BHe⁵⁺ at a bond length of 0.4: a lower bound from the local energy of a Jastrow function, built term by term from a shortlist

Two electrons move around these fixed nuclei, with positions (x, y, z) in bohr:
  1: charge 5 at (0, 0, −0.024)
  2: charge 2 at (0, 0, 0.376)
E is the ground-state energy. In atomic units, without the constant repulsion between the nuclei, H = −∇²/2 + V, where ∇ acts on the coordinates of both electrons, u is the distance between them, and V is 1/u plus the sum over electrons and nuclei of −(charge)/(distance). Write Δ for ∇².
A variational calculation with many Gaussians gives −32.035, a little above E (computed). The task is to prove a lower bound without a basis set.

Terms that are alike share a coefficient, and are written as sums:
  Σ is over all the nuclei
  Σ_A is over nucleus 1
  Σ_B is over nucleus 2
  Σ_K is over the pair (1, 2), 0.40 apart
Inside a sum, a is an electron's distance from the first nucleus and b from the second. So |∇a| = 1 and Δa = 2/a, and c = ∇a·∇b is the cosine of the angle between the directions to the two nuclei. Also r² = x² + y² + z². A term for one electron stands for its sum over both.
Terms for both electrons depend on u and, inside a sum, on the electrons' distances a₁ and a₂ from the nucleus, on Hylleraas's coordinates s = a₁ + a₂ and t = a₁ − a₂, and on the scalar product h of their positions measured from it. In those terms p = a₁a₂, and c is instead h/p, the cosine of the angle between the electrons. Then
  |∇s|² = 2, |∇t|² = 2, |∇u|² = 2, |∇h|² = (s² + t²)/2, ∇s·∇t = 0, ∇s·∇u = s(1 − c)/u, ∇s·∇h = sc, ∇t·∇u = t(1 + c)/u, ∇t·∇h = −tc, ∇u·∇h = −u, Δs = 2s/p, Δt = −2t/p, Δu = 4/u, Δh = 0.

The local energy of φ = exp(−S) is
  W = Hφ/φ = V + ΔS/2 − |∇S|²/2.
For any state ψ, integration by parts gives ⟨ψ|H − W|ψ⟩ = ∫|∇ψ − ψ∇φ/φ|²/2 ≥ 0, so E ≥ inf W (Barta's inequality). Here S must be finite inside the region. It may have cusps, but no kink across a surface, which would add a delta function to W. W is concave in the coefficients of S, so optimizing them is a convex problem with one constraint for each configuration, and only a few constraints are active. Adding a multiple of f to S changes W at the rate Δf/2 − ∇S·∇f. It can raise the best bound by at most its coefficient times the sum of these rates, weighted by the active constraints' Lagrange multipliers. Limits are for ε → 0⁺. Where W diverges, the constraint is that its leading coefficient is not negative, and the rates are those of that coefficient. The rates use the printed coefficients. Multipliers and optimized values are only computed. The multipliers add up to 1, apart from those where W diverges, and negligible ones are left out. “Proved” means that W ≥ the bound was verified for all configurations by interval arithmetic on boxes, with 1/r as a coordinate far away, and with each pole bounded through its coefficient. In six dimensions that is costly, so only the last S is proved. To keep it affordable, the optimization holds the coefficient of each pole at a nucleus above 0.06, and that of 1/u above 0.15. The proved bound is rounded down, and the gaps and the final percentage come from the printed energies.

Start with S = α Σ_A(a) + β Σ_B(a), a product of orbitals on all the nuclei. W's poles at the nuclei must not be negative, so α ≥ 5 and β ≥ 2. But far away all the ∇a are parallel, so |∇S|² tends to at least 98, and the best bound is only −49. S needs each cusp only near its own nucleus.

The first new term comes from a scan of logarithms and reciprocals of sums over the nuclei, with constants sized from the charges and the variational calculation. Every candidate in turn is added, with all the coefficients roughly optimized, and one is picked by how much of the gap to the computed E it closes, with a penalty for its length. The other candidates shown are sampled afterwards, favouring those that gain, but leaving out any that beat it or nearly tie.

Round 1. About 70 candidates are tried for a term γf, including these:
  f = ln(Σ(exp(−10a))), for which, with m for the sum, ∇m = Σ((−10 exp(−10a))∇a), Δm = Σ((100 − 20/a) exp(−10a)) and Δf = Δm/m − |∇m|²/m².
  f = ln(5 Σ_A(exp(−2.5a)) + Σ_B(exp(−2.5a))).
  f = ln(1.5 Σ_A(exp(−5a)) + Σ_B(exp(−5a))).
With all the coefficients optimized again:
  f | best γ | bound
  ln(Σ(exp(−10a))) | −0.15 | −35.7
  ln(5 Σ_A(exp(−2.5a)) + Σ_B(exp(−2.5a))) | −2.3 | −33.8
  ln(1.5 Σ_A(exp(−5a)) + Σ_B(exp(−5a))) | −0.42 | −34.2
Keep ln(5 Σ_A(exp(−2.5a)) + Σ_B(exp(−2.5a))), so that S = α Σ_A(a) + β Σ_B(a) + γ ln(5 Σ_A(exp(−2.5a)) + Σ_B(exp(−2.5a))).
Refined further, the optimum has γ ≈ −2.3, β ≈ 0.0365 and α ≈ −0.292, and before rounding gives inf W ≈ −33.82 (computed), which leaves a gap of 1.8 to the computed E.
At the optimum, the active constraints are:
  (1) electron 1 at (0.3, 0, 0.14), 0.34 from nucleus 1; electron 2 at (−0.3, 0, 0.14), 0.34 from nucleus 1; u ≈ 0.60: multiplier 1
  (2) electron 1 at (ε, 0, −0.024), on nucleus 1; electron 2 at (0.01, 0, 0.63), 0.25 from nucleus 2; u ≈ 0.65: εW → α − 2.33γ − 5 (to three digits), multiplier 4
  (3) electron 1 at (ε, 0, 0.376), on nucleus 2; electron 2 at (0.59, 0, 0.05), 0.59 from nucleus 1; u ≈ 0.67: εW → β − 0.88γ − 2 (to three digits), multiplier 0.24

Later terms often gain nothing until others are there, so a larger search, which is not shown, first makes a shortlist. From about 250 simple terms, sized in the same way, it adds many to S, picking each to reduce the mean square of W's shortfall below a goal near the computed E. It then drops the least useful of them until 10 are left, and repeats the adding and dropping twice more.
The later rounds go back to the S of round 1, and only decide in what order to add these terms, and when to stop. Each optimizes roughly with every unused one, then fully with the three that look best, and keeps the best of those. Their pairs are tried too, and the best pair is kept instead if it does clearly better and none of the three gains much alone. Only then are the pairs shown, without near-ties. A few other terms are drawn at random for comparison. They are never kept, and are left out if they nearly tie with the best of the three, or beat it.

Round 2. The shortlist has 10 candidates for a term δf, and these look best:
  f = Σ_A(u/(1 + s)), Δf = Σ_A(4/(u(1 + s)) − 2s(1 − c)/(u(1 + s)²) − 2su/(p(1 + s)²) + 4u/(1 + s)³).
  f = Σ_A(u/(0.5 + s)), Δf = Σ_A(4/(u(0.5 + s)) − 2s(1 − c)/(u(0.5 + s)²) − 2su/(p(0.5 + s)²) + 4u/(0.5 + s)³).
  f = Σ_A(u²/(1 + s)³), Δf = Σ_A(12/(1 + s)³ − 12s(1 − c)/(1 + s)⁴ − 6su²/(p(1 + s)⁴) + 24u²/(1 + s)⁵).
Others, for comparison:
  f = ln(Σ(1/(1 + a)⁴)), for which, with m for the sum, ∇m = Σ((−4/(1 + a)⁵)∇a), Δm = Σ(20/(1 + a)⁶ − 8/(a(1 + a)⁵)) and Δf = Δm/m − |∇m|²/m².
  f = Σ_B(u²/(1 + s)), Δf = Σ_B(12/(1 + s) − 4s(1 − c)/(1 + s)² − 2su²/(p(1 + s)²) + 4u²/(1 + s)³).
  f = Σ_A(ln(1 + s)), Δf = Σ_A(2s/(p(1 + s)) − 2/(1 + s)²).
  f = Σ_A(t²/(0.5 + s + u)), Δf = Σ_A(4/(0.5 + s + u) − 4t²/(p(0.5 + s + u)) − 4t²(2 + c)/(u(0.5 + s + u)²) − 2st²/(p(0.5 + s + u)²) + 4st²(1 − c)/(u(0.5 + s + u)³) + 8t²/(0.5 + s + u)³).
With all the coefficients optimized again:
  f | rates at (1), (2), (3) | weighted sum | best δ | bound
  Σ_A(u/(1 + s)) | −3.2, −0.24, 0 | −4.2 | −0.12 | −33.48
  Σ_A(u/(0.5 + s)) | −4.0, −0.49, 0 | −6.0 | −0.086 | −33.51
  Σ_A(u²/(1 + s)³) | −1.1, −0.17, 0 | −1.8 | −0.27 | −33.58
  ln(Σ(1/(1 + a)⁴)) | 11.4, −3.17, −3.17 | −2.0 | −0.047 | −33.77
  Σ_B(u²/(1 + s)) | −3.5, 0, −0.16 | −3.5 | −0.099 | −33.53
  Σ_A(ln(1 + s)) | −2.7, 0.60, 0 | −0.3 | no gain (meaning under about 1% of what is left to gain)
  Σ_A(t²/(0.5 + s + u)) | 1.1, −0.85, 0 | −2.3 | no gain
Keep Σ_A(u/(1 + s)), so that S = α Σ_A(a) + β Σ_B(a) + γ ln(5 Σ_A(exp(−2.5a)) + Σ_B(exp(−2.5a))) + δ Σ_A(u/(1 + s)).
Refined further, the optimum has δ ≈ −0.117, γ ≈ −2.35, β ≈ 0.0298 and α ≈ −0.413, and before rounding gives inf W ≈ −33.48 (computed), which leaves a gap of 1.4.
At the optimum, the active constraints are:
  (1) electron 1 at (0.13, 0, 0.06), 0.15 from nucleus 1; electron 2 at (0.36, 0, 0.72), 0.50 from nucleus 2; u ≈ 0.70: multiplier 0.7
  (2) electron 1 at (0.22, 0, 0.08), 0.24 from nucleus 1; electron 2 at (−0.31, 0, 0.38), 0.31 from nucleus 2; u ≈ 0.61: multiplier 0.3
  (3) electron 1 at (ε, 0, −0.024), on nucleus 1; electron 2 at (1/ε, 0, −0.1/ε), far away: εW → α − 2.33γ − 5 (to three digits), multiplier 2.8

Round 3. The shortlist has nine candidates for a term ηf, and these look best:
  f = Σ_A(u²/(1 + s)³).
  f = Σ_K(a/(0.5 + b)), Δf = Σ_K(2/(a(0.5 + b)) − 2a/(b(0.5 + b)²) − 2c/(0.5 + b)² + 2a/(0.5 + b)³).
  f = Σ_A(t²/(0.3 + u)), Δf = Σ_A(4/(0.3 + u) − 4t²/(p(0.3 + u)) − 4t²(2 + c)/(u(0.3 + u)²) + 4t²/(0.3 + u)³).
Others, for comparison:
  f = Σ_A(t²/(0.2 + s)³), Δf = Σ_A(4/(0.2 + s)³ − 4t²/(p(0.2 + s)³) − 6st²/(p(0.2 + s)⁴) + 24t²/(0.2 + s)⁵).
  f = Σ_A(ln(1 + s)).
  f = Σ_B(t²/(0.2 + s)), Δf = Σ_B(4/(0.2 + s) − 4t²/(p(0.2 + s)) − 2st²/(p(0.2 + s)²) + 4t²/(0.2 + s)³).
  f = z/(0.2 + r²)², Δf = 24r²z/(0.2 + r²)⁴ − 20z/(0.2 + r²)³.
With all the coefficients optimized again:
  f | rates at (1), (2), (3) | weighted sum | best η | bound
  Σ_A(u²/(1 + s)³) | 0.80, −0.65, 0 | 0.37 | 0.50 | −33.34
  Σ_K(a/(0.5 + b)) | 0.29, −4.1, 1.1 | 2.1 | 0.18 | −33.34
  Σ_A(t²/(0.3 + u)) | −7.8, 1.3, −2.0 | −11 | −0.078 | −33.26
  Σ_A(t²/(0.2 + s)³) | 0.49, 3.0, 0 | 1.2 | no gain
  Σ_A(ln(1 + s)) | −1.5, −2.4, 0 | −1.8 | no gain
  Σ_B(t²/(0.2 + s)) | 0.048, 2.5, 0 | 0.78 | no gain
  z/(0.2 + r²)² | −63, −25, 0 | −52 | −0.0032 | −33.40
Keep Σ_A(t²/(0.3 + u)), so that S = α Σ_A(a) + β Σ_B(a) + γ ln(5 Σ_A(exp(−2.5a)) + Σ_B(exp(−2.5a))) + δ Σ_A(u/(1 + s)) + η Σ_A(t²/(0.3 + u)).
Refined further, the optimum has η ≈ −0.0807, δ ≈ −0.264, γ ≈ −2.54, β ≈ 0 and α ≈ −0.849, and before rounding gives inf W ≈ −33.27 (computed), which leaves a gap of 1.2.
At the optimum, the active constraints are:
  (1) electron 1 at (0.031, 0.202, 0.072), 0.23 from nucleus 1; electron 2 at (0.368, 0, 0.374), 0.37 from nucleus 2; u ≈ 0.50: multiplier 0.97
  (2) electron 1 at (−0.19, 0.2, 0.17), 0.34 from nuclei 1 and 2; electron 2 at (0.28, 0, 0.18), 0.34 from nucleus 2; u ≈ 0.51: multiplier 0.03
  (3) electron 1 at (ε², 0, −0.024), on nucleus 1; electron 2 at (ε, 0, −0.024 − 0.3ε), on nucleus 1; u → 0: ε²W → α − 2.33γ − 5 (to three digits), multiplier 3.5

Round 4. The shortlist has eight candidates for a term ζf, and these look best:
  f = Σ_K(b/(0.05 + a)), Δf = Σ_K(2/(b(0.05 + a)) − 2b/(a(0.05 + a)²) − 2c/(0.05 + a)² + 2b/(0.05 + a)³).
  f = Σ_A(ln(0.5 + s)), Δf = Σ_A(2s/(p(0.5 + s)) − 2/(0.5 + s)²).
  f = Σ_K(b/(0.2 + a)), Δf = Σ_K(2/(b(0.2 + a)) − 2b/(a(0.2 + a)²) − 2c/(0.2 + a)² + 2b/(0.2 + a)³).
Others, for comparison:
  f = Σ_K(ln(0.02 + ab)), Δf = Σ_K(2a/(b(0.02 + ab)) + 2b/(a(0.02 + ab)) + 2c/(0.02 + ab) − a²/(0.02 + ab)² − b²/(0.02 + ab)² − 2abc/(0.02 + ab)²).
  f = Σ_K(1/(0.05 + ab)), Δf = Σ_K(−2a/(b(0.05 + ab)²) − 2b/(a(0.05 + ab)²) − 2c/(0.05 + ab)² + 2a²/(0.05 + ab)³ + 2b²/(0.05 + ab)³ + 4abc/(0.05 + ab)³).
With all the coefficients optimized again:
  f | rates at (1), (2), (3) | weighted sum | best ζ | bound
  Σ_K(b/(0.05 + a)) | 23, 18, −160 | −540 | −0.00099 | −32.94
  Σ_A(ln(0.5 + s)) | −3.4, −3.7, 2.0 | 3.6 | 0.12 | −33.03
  Σ_K(b/(0.2 + a)) | 7.8, 8.3, −10 | −27 | −0.025 | −32.91
  Σ_K(ln(0.02 + ab)) | −20, −18, 20 | 50 | 0.0081 | −33.03
  Σ_K(1/(0.05 + ab)) | 140, 140, −160 | −420 | −0.00082 | −33.07
Keep Σ_K(b/(0.2 + a)), so that S = α Σ_A(a) + β Σ_B(a) + γ ln(5 Σ_A(exp(−2.5a)) + Σ_B(exp(−2.5a))) + δ Σ_A(u/(1 + s)) + η Σ_A(t²/(0.3 + u)) + ζ Σ_K(b/(0.2 + a)).
Refined further, the optimum has ζ ≈ −0.0241, η ≈ −0.131, δ ≈ −0.234, γ ≈ −2.31, β ≈ 0.191 and α ≈ −0.572, and before rounding gives inf W ≈ −32.91 (computed), which leaves a gap of 0.88.
At the optimum, the active constraints are:
  (1) electron 1 at (0.091, 0.103, −0.064), 0.14 from nucleus 1; electron 2 at (0.251, 0, 0.276), 0.27 from nucleus 2; u ≈ 0.39: multiplier 1
  (2) electron 1 at (ε², 0, −0.024), on nucleus 1; electron 2 at (ε, 0, −0.024 − 0.3ε), on nucleus 1; u → 0: ε²W → α − 2.33γ − 10ζ − 5 (to three digits), multiplier 0.048

Round 5. The shortlist has seven candidates for a term κf, and these look best:
  f = ln(Σ(1/(0.3 + a²))), for which, with m for the sum, ∇m = Σ((−2a/(0.3 + a²)²)∇a), Δm = Σ(8a²/(0.3 + a²)³ − 6/(0.3 + a²)²) and Δf = Δm/m − |∇m|²/m².
  f = Σ_K(b/(0.5 + a)), Δf = Σ_K(2/(b(0.5 + a)) − 2b/(a(0.5 + a)²) − 2c/(0.5 + a)² + 2b/(0.5 + a)³).
  f = Σ_A(u²/(1 + s)³).
Others, for comparison:
  f = z²/√(0.2 + r²), Δf = −7z²/((0.2 + r²)√(0.2 + r²)) + 3r²z²/((0.2 + r²)²√(0.2 + r²)) + 2/√(0.2 + r²).
  f = Σ_K(ln(0.05 + ab)), Δf = Σ_K(2a/(b(0.05 + ab)) + 2b/(a(0.05 + ab)) + 2c/(0.05 + ab) − a²/(0.05 + ab)² − b²/(0.05 + ab)² − 2abc/(0.05 + ab)²).
  f = 1/Σ(a), for which, with m for the sum, ∇m = Σ((1)∇a), Δm = Σ(2/a) and Δf = 2|∇m|²/m³ − Δm/m².
With all the coefficients optimized again:
  f | rates at (1), (2) | weighted sum | best κ | bound
  ln(Σ(1/(0.3 + a²))) | −2.1, 0 | −2.1 | −0.12 | −32.71
  Σ_K(b/(0.5 + a)) | −1.4, −1.6 | −1.5 | −0.091 | −32.81
  Σ_A(u²/(1 + s)³) | 0.36, 0 | 0.36 | 0.45 | −32.76
  z²/√(0.2 + r²) | 0.48, 0 | 0.48 | 0.050 | −32.90
  Σ_K(ln(0.05 + ab)) | −5.2, 8.0 | −4.8 | −0.014 | −32.85
  1/Σ(a) | 23, −6.3 | 23 | 0.0080 | −32.76
Keep ln(Σ(1/(0.3 + a²))), so that S = α Σ_A(a) + β Σ_B(a) + γ ln(5 Σ_A(exp(−2.5a)) + Σ_B(exp(−2.5a))) + δ Σ_A(u/(1 + s)) + η Σ_A(t²/(0.3 + u)) + ζ Σ_K(b/(0.2 + a)) + κ ln(Σ(1/(0.3 + a²))).
Refined further, the optimum has κ ≈ −0.123, ζ ≈ −0.0366, η ≈ −0.162, δ ≈ −0.274, γ ≈ −2.23, β ≈ 0.157 and α ≈ −0.5, and before rounding gives inf W ≈ −32.71 (computed), which leaves a gap of 0.68.
At the optimum, the active constraints are:
  (1) electron 1 at (0.053, 0.146, −0.029), 0.16 from nucleus 1; electron 2 at (0.368, 0, 0.17), 0.42 from nuclei 1 and 2; u ≈ 0.40: multiplier 0.95
  (2) electron 1 at (−0.09, 0, 0.03), 0.10 from nucleus 1; electron 2 at (0.09, 0, 0.03), 0.10 from nucleus 1; u ≈ 0.18: multiplier 0.05
  (3) electron 1 at (ε, 0, 0.376), on nucleus 2; electron 2 at (0.11, 0, 0.02), 0.12 from nucleus 1; u ≈ 0.37: εW → β − 0.88γ + 1.67ζ − 2 (to three digits), multiplier 0.74
  (4) electron 1 at (ε², 0, −0.024), on nucleus 1; electron 2 at (0.5ε, 0, 0.9ε − 0.024), on nucleus 1; u → 0: ε²W → α − 2.33γ − 10ζ − 5 (to three digits), multiplier 0.5

Round 6. The shortlist has six candidates for a term νf, and these look best:
  f = Σ_A(u²/(1 + s)³).
  f = Σ_K(a/(0.5 + b)).
  f = Σ_K(b/(0.5 + a)).
Others, for comparison:
  f = Σ_B(ln(0.2 + a²)), Δf = Σ_B(6/(0.2 + a²) − 4a²/(0.2 + a²)²).
  f = ln(0.5 Σ_A(exp(−10a)) + Σ_B(exp(−10a))).
  f = Σ_B(h/(1 + s)²), Δf = Σ_B(−4hs/(p(1 + s)³) − 4sc/(1 + s)³ + 12h/(1 + s)⁴).
With all the coefficients optimized again:
  f | rates at (1), (2), (3), (4) | weighted sum | best ν | bound
  Σ_A(u²/(1 + s)³) | 0.42, 0.57, 0, 0 | 0.43 | 0.35 | −32.58
  Σ_K(a/(0.5 + b)) | −0.98, 12, −1.6, 1.1 | −0.97 | −0.076 | −32.66
  Σ_K(b/(0.5 + a)) | −0.94, 6.4, 1.1, −1.6 | −0.56 | −0.11 | −32.66
  Σ_B(ln(0.2 + a²)) | −2.4, 17, 0, 0 | −1.4 | −0.069 | −32.65
  ln(0.5 Σ_A(exp(−10a)) + Σ_B(exp(−10a))) | 19.6, −68.0, −9.91, −9.65 | 3.1 | no gain
  Σ_B(h/(1 + s)²) | −0.22, 0.19, 0, 0 | −0.20 | −0.27 | −32.67
Keep Σ_A(u²/(1 + s)³), so that S = α Σ_A(a) + β Σ_B(a) + γ ln(5 Σ_A(exp(−2.5a)) + Σ_B(exp(−2.5a))) + δ Σ_A(u/(1 + s)) + η Σ_A(t²/(0.3 + u)) + ζ Σ_K(b/(0.2 + a)) + κ ln(Σ(1/(0.3 + a²))) + ν Σ_A(u²/(1 + s)³).
Refined further, the optimum has ν ≈ 0.359, κ ≈ −0.116, ζ ≈ −0.036, η ≈ −0.161, δ ≈ −0.408, γ ≈ −2.22, β ≈ 0.169 and α ≈ −0.462, and before rounding gives inf W ≈ −32.58 (computed), which leaves a gap of 0.55.
At the optimum, the active constraints are:
  (1) electron 1 at (0.19, 0, −0.03), 0.19 from nucleus 1; electron 2 at (−0.39, 0, 0.12), 0.42 from nucleus 1; u ≈ 0.60: multiplier 0.34
  (2) electron 1 at (0.144, 0.005, −0.066), 0.15 from nucleus 1; electron 2 at (0.282, 0, 0.246), 0.31 from nucleus 2; u ≈ 0.34: multiplier 0.31
  (3) electron 1 at (0.074, 0.145, −0.052), 0.17 from nucleus 1; electron 2 at (0.381, 0, 0.211), 0.42 from nucleus 2; u ≈ 0.43: multiplier 0.29
  (4) electron 1 at (0.013, 0, 0.026), 0.052 from nucleus 1; electron 2 at (0.048, 0, 0.128), 0.16 from nucleus 1; u ≈ 0.11: multiplier 0.06
  (5) electron 1 at (ε, 0, 0.376), on nucleus 2; electron 2 at (0.11, 0, 0.02), 0.12 from nucleus 1; u ≈ 0.37: εW → β − 0.88γ + 1.67ζ − 2 (to three digits), multiplier 0.63
  (6) electron 1 at (ε², 0, −0.024), on nucleus 1; electron 2 at (0.5ε, 0, −0.024 − 0.8ε), on nucleus 1; u → 0: ε²W → α − 2.33γ − 10ζ − 5 (to three digits), multiplier 0.36

Round 7. The shortlist has five candidates for a term τf, and these look best:
  f = Σ_A(u/(0.5 + s)).
  f = Σ_K(a/(0.5 + b)).
  f = Σ_K(b/(0.5 + a)).
Others, for comparison:
  f = z/√(0.2 + r²), Δf = 3r²z/((0.2 + r²)²√(0.2 + r²)) − 5z/((0.2 + r²)√(0.2 + r²)).
  f = Σ_B(1/(0.05 + a²)), Δf = Σ_B(8a²/(0.05 + a²)³ − 6/(0.05 + a²)²).
With all the coefficients optimized again:
  f | rates at (1), (2), (3), (4), (5), (6) | weighted sum | best τ | bound
  Σ_A(u/(0.5 + s)) | −5.6, 2.6, 0.26, 25, 0, 0 | 0.48 | 0.18 | −32.53
  Σ_K(a/(0.5 + b)) | −2.0, −1.2, −1.6, 22, −1.6, 1.1 | −0.81 | −0.064 | −32.55
  Σ_K(b/(0.5 + a)) | −0.89, −1.7, −1.9, 13, 1.1, −1.6 | −0.48 | −0.091 | −32.54
  z/√(0.2 + r²) | 0.46, 0.87, 1.2, −20, 0, 0 | −0.43 | no gain
  Σ_B(1/(0.05 + a²)) | 93, 110, 110, −270, 0, 0 | 81 | 0.00033 | −32.56
Some pairs, as τf + ξg:
  f | g | best τ, ξ | bound
  Σ_K(b/(0.5 + a)) | Σ_K(a/(0.5 + b)) | −0.059, −0.038 | −32.53
  Σ_A(u/(0.5 + s)) | Σ_K(a/(0.5 + b)) | 0.21, −0.072 | −32.48
  Σ_A(u/(0.5 + s)) | Σ_K(b/(0.5 + a)) | 0.16, −0.077 | −32.51
Keep Σ_A(u/(0.5 + s)) and Σ_K(a/(0.5 + b)), so that S = α Σ_A(a) + β Σ_B(a) + γ ln(5 Σ_A(exp(−2.5a)) + Σ_B(exp(−2.5a))) + δ Σ_A(u/(1 + s)) + η Σ_A(t²/(0.3 + u)) + ζ Σ_K(b/(0.2 + a)) + κ ln(Σ(1/(0.3 + a²))) + ν Σ_A(u²/(1 + s)³) + τ Σ_A(u/(0.5 + s)) + ξ Σ_K(a/(0.5 + b)).
Refined further, the optimum has ξ ≈ −0.0698, τ ≈ 0.207, ν ≈ 0.594, κ ≈ −0.0902, ζ ≈ −0.0315, η ≈ −0.148, δ ≈ −0.811, γ ≈ −2.06, β ≈ 0.186 and α ≈ 0.0226, and before rounding gives inf W ≈ −32.48 (computed), which leaves a gap of 0.45.
At the optimum, the active constraints with the largest multipliers, apart from those where W diverges, are:
  (1) electron 1 at (0.21, 0, −0.04), 0.21 from nucleus 1; electron 2 at (0.4, 0, 0.38), 0.40 from nucleus 2; u ≈ 0.46: multiplier 0.45
  (2) electron 1 at (0.14, 0, −0.03), 0.14 from nucleus 1; electron 2 at (−0.38, 0, 0.14), 0.41 from nucleus 1; u ≈ 0.55: multiplier 0.28
  (3) electron 1 at (0.13, 0, 0), 0.13 from nucleus 1; electron 2 at (−0.13, 0, 0), 0.13 from nucleus 1; u ≈ 0.26: multiplier 0.11
  (4) electron 1 at (0.003, 0, 0.036), 0.060 from nucleus 1; electron 2 at (0.007, 0, 0.165), 0.19 from nucleus 1; u ≈ 0.13: multiplier 0.07

Round 8. The shortlist has three candidates for a term θf:
  f = Σ_K(b/(0.5 + a)).
  f = Σ_A(ln(0.5 + s)).
  f = Σ_K(b/(0.05 + a)).
Others, for comparison:
  f = z/√(0.02 + r²), Δf = 3r²z/((0.02 + r²)²√(0.02 + r²)) − 5z/((0.02 + r²)√(0.02 + r²)).
  f = Σ_K(ln(a + b)), Δf = Σ_K(2/(a(a + b)) + 2/(b(a + b)) − 2(1 + c)/(a + b)²).
With all the coefficients optimized again:
  f | best θ | bound
  Σ_K(b/(0.5 + a)) | no gain
  Σ_A(ln(0.5 + s)) | 0.16 | −32.42
  Σ_K(b/(0.05 + a)) | −0.00044 | −32.47
  z/√(0.02 + r²) | −0.0030 | −32.48
  Σ_K(ln(a + b)) | no gain
Keep Σ_A(ln(0.5 + s)), so that S = α Σ_A(a) + β Σ_B(a) + γ ln(5 Σ_A(exp(−2.5a)) + Σ_B(exp(−2.5a))) + δ Σ_A(u/(1 + s)) + η Σ_A(t²/(0.3 + u)) + ζ Σ_K(b/(0.2 + a)) + κ ln(Σ(1/(0.3 + a²))) + ν Σ_A(u²/(1 + s)³) + τ Σ_A(u/(0.5 + s)) + ξ Σ_K(a/(0.5 + b)) + θ Σ_A(ln(0.5 + s)).
Refined further, the optimum has θ ≈ 0.165, ξ ≈ −0.201, τ ≈ 0.232, ν ≈ 0.567, κ ≈ −0.123, ζ ≈ −0.0196, η ≈ −0.196, δ ≈ −0.864, γ ≈ −1.85, β ≈ 0.178 and α ≈ 0.441, and before rounding gives inf W ≈ −32.42 (computed), which leaves a gap of 0.39.
At the optimum, the active constraints are:
  (1) electron 1 at (0.32, 0, −0.07), 0.32 from nucleus 1; electron 2 at (0.41, 0, 0.43), 0.41 from nucleus 2; u ≈ 0.51: multiplier 0.35
  (2) electron 1 at (−0.1, 0, −0.08), 0.11 from nucleus 1; electron 2 at (0.43, 0, 0.28), 0.44 from nucleus 2; u ≈ 0.64: multiplier 0.28
  (3) electron 1 at (0.11, 0, −0.01), 0.11 from nucleus 1; electron 2 at (0.09, 0, 0.26), 0.15 from nucleus 2; u ≈ 0.27: multiplier 0.25
  (4) electron 1 at (0.1, 0, −0.04), 0.10 from nucleus 1; electron 2 at (0.2, 0, 0.13), 0.25 from nucleus 1; u ≈ 0.20: multiplier 0.09
  (5) electron 1 at (0.12, 0, −0.02), 0.12 from nucleus 1; electron 2 at (−0.12, 0, −0.02), 0.12 from nucleus 1; u ≈ 0.24: multiplier 0.03
  (6) electron 1 at (ε², 0, −0.024), on nucleus 1; electron 2 at (ε, 0, −0.024 − 0.2ε), on nucleus 1; u → 0: ε²W → α − 2.33γ − 10ζ + 1.11ξ + 2θ − 5 (to three digits), multiplier 0.068

Round 9. The shortlist has two candidates for a term ωf:
  f = Σ_K(b/(0.5 + a)).
  f = Σ_K(b/(0.05 + a)).
Others, for comparison:
  f = z/√(0.05 + r²), Δf = 3r²z/((0.05 + r²)²√(0.05 + r²)) − 5z/((0.05 + r²)√(0.05 + r²)).
  f = ln(0.02 + r²), Δf = 6/(0.02 + r²) − 4r²/(0.02 + r²)².
With all the coefficients optimized again:
  f | rates at (1), (2), (3), (4), (5), (6) | weighted sum | best ω | bound
  Σ_K(b/(0.5 + a)) | −1.9, −7.4, 9.6, −1.1, −3.7, −1.6 | −0.66 | −0.098 | −32.38
  Σ_K(b/(0.05 + a)) | 8.5, 11, 65, 39, 54, −160 | 17 | no gain
  z/√(0.05 + r²) | 0.91, 17, −11, 1.2, 7.4, 0 | 2.7 | 0.011 | −32.41
  ln(0.02 + r²) | −30, 7.5, 34, 30, 57, 0 | 4.5 | 0.0043 | −32.41
Keep Σ_K(b/(0.5 + a)), so that S = α Σ_A(a) + β Σ_B(a) + γ ln(5 Σ_A(exp(−2.5a)) + Σ_B(exp(−2.5a))) + δ Σ_A(u/(1 + s)) + η Σ_A(t²/(0.3 + u)) + ζ Σ_K(b/(0.2 + a)) + κ ln(Σ(1/(0.3 + a²))) + ν Σ_A(u²/(1 + s)³) + τ Σ_A(u/(0.5 + s)) + ξ Σ_K(a/(0.5 + b)) + θ Σ_A(ln(0.5 + s)) + ω Σ_K(b/(0.5 + a)).
Refined further, the optimum has ω ≈ −0.101, θ ≈ 0.186, ξ ≈ −0.184, τ ≈ 0.27, ν ≈ 0.62, κ ≈ −0.0883, ζ ≈ −0.00279, η ≈ −0.186, δ ≈ −0.94, γ ≈ −1.79, β ≈ 0.328 and α ≈ 0.532, and before rounding gives inf W ≈ −32.38 (computed), which leaves a gap of 0.35.
At the optimum, the active constraints with the largest multipliers, apart from those where W diverges, are:
  (1) electron 1 at (0.22, 0, −0.11), 0.24 from nucleus 1; electron 2 at (0.42, 0, 0.2), 0.46 from nucleus 2; u ≈ 0.37: multiplier 0.388
  (2) electron 1 at (0.13, 0, 0.01), 0.13 from nucleus 1; electron 2 at (0.1, 0, 0.28), 0.14 from nucleus 2; u ≈ 0.27: multiplier 0.26
  (3) electron 1 at (0.11, 0, 0.01), 0.12 from nucleus 1; electron 2 at (−0.33, 0, −0.16), 0.36 from nucleus 1; u ≈ 0.47: multiplier 0.25
  (4) electron 1 at (0.01, 0, −0.17), 0.15 from nucleus 1; electron 2 at (−0.01, 0, 0.81), 0.43 from nucleus 2; u ≈ 0.98: multiplier 0.1

Round 10. The shortlist has one candidate for a term σf:
  f = Σ_K(b/(0.05 + a)).
With all the coefficients optimized again:
  f | best σ | bound
  Σ_K(b/(0.05 + a)) | −0.0011 | −32.34
Keep Σ_K(b/(0.05 + a)), so that S = α Σ_A(a) + β Σ_B(a) + γ ln(5 Σ_A(exp(−2.5a)) + Σ_B(exp(−2.5a))) + δ Σ_A(u/(1 + s)) + η Σ_A(t²/(0.3 + u)) + ζ Σ_K(b/(0.2 + a)) + κ ln(Σ(1/(0.3 + a²))) + ν Σ_A(u²/(1 + s)³) + τ Σ_A(u/(0.5 + s)) + ξ Σ_K(a/(0.5 + b)) + θ Σ_A(ln(0.5 + s)) + ω Σ_K(b/(0.5 + a)) + σ Σ_K(b/(0.05 + a)).
Refined further, the optimum has σ ≈ −0.0011, ω ≈ −0.2, θ ≈ 0.187, ξ ≈ −0.14, τ ≈ 0.202, ν ≈ 0.539, κ ≈ −0.082, ζ ≈ 0.0305, η ≈ −0.188, δ ≈ −0.798, γ ≈ −1.86, β ≈ 0.387 and α ≈ 0.308, and before rounding gives inf W ≈ −32.34 (computed), which leaves a gap of 0.31.

With the coefficients rounded one at a time, optimizing the rest again, and with room left for the interval arithmetic,
  S = 0.32 Σ_A(a) + 0.382 Σ_B(a) − 1.86 ln(5 Σ_A(exp(−2.5a)) + Σ_B(exp(−2.5a))) − 0.78 Σ_A(u/(1 + s)) − 0.19 Σ_A(t²/(0.3 + u)) + 0.027 Σ_K(b/(0.2 + a)) − 0.08 ln(Σ(1/(0.3 + a²))) + 0.5 Σ_A(u²/(1 + s)³) + 0.2 Σ_A(u/(0.5 + s)) − 0.15 Σ_K(a/(0.5 + b)) + 0.19 Σ_A(ln(0.5 + s)) − 0.19 Σ_K(b/(0.5 + a)) − 0.001 Σ_K(b/(0.05 + a))
is proved to give E ≥ −32.38. Without the electrons' repulsion the energy would be −35.12 (computed), so the bound recovers about 89% of what the repulsion adds.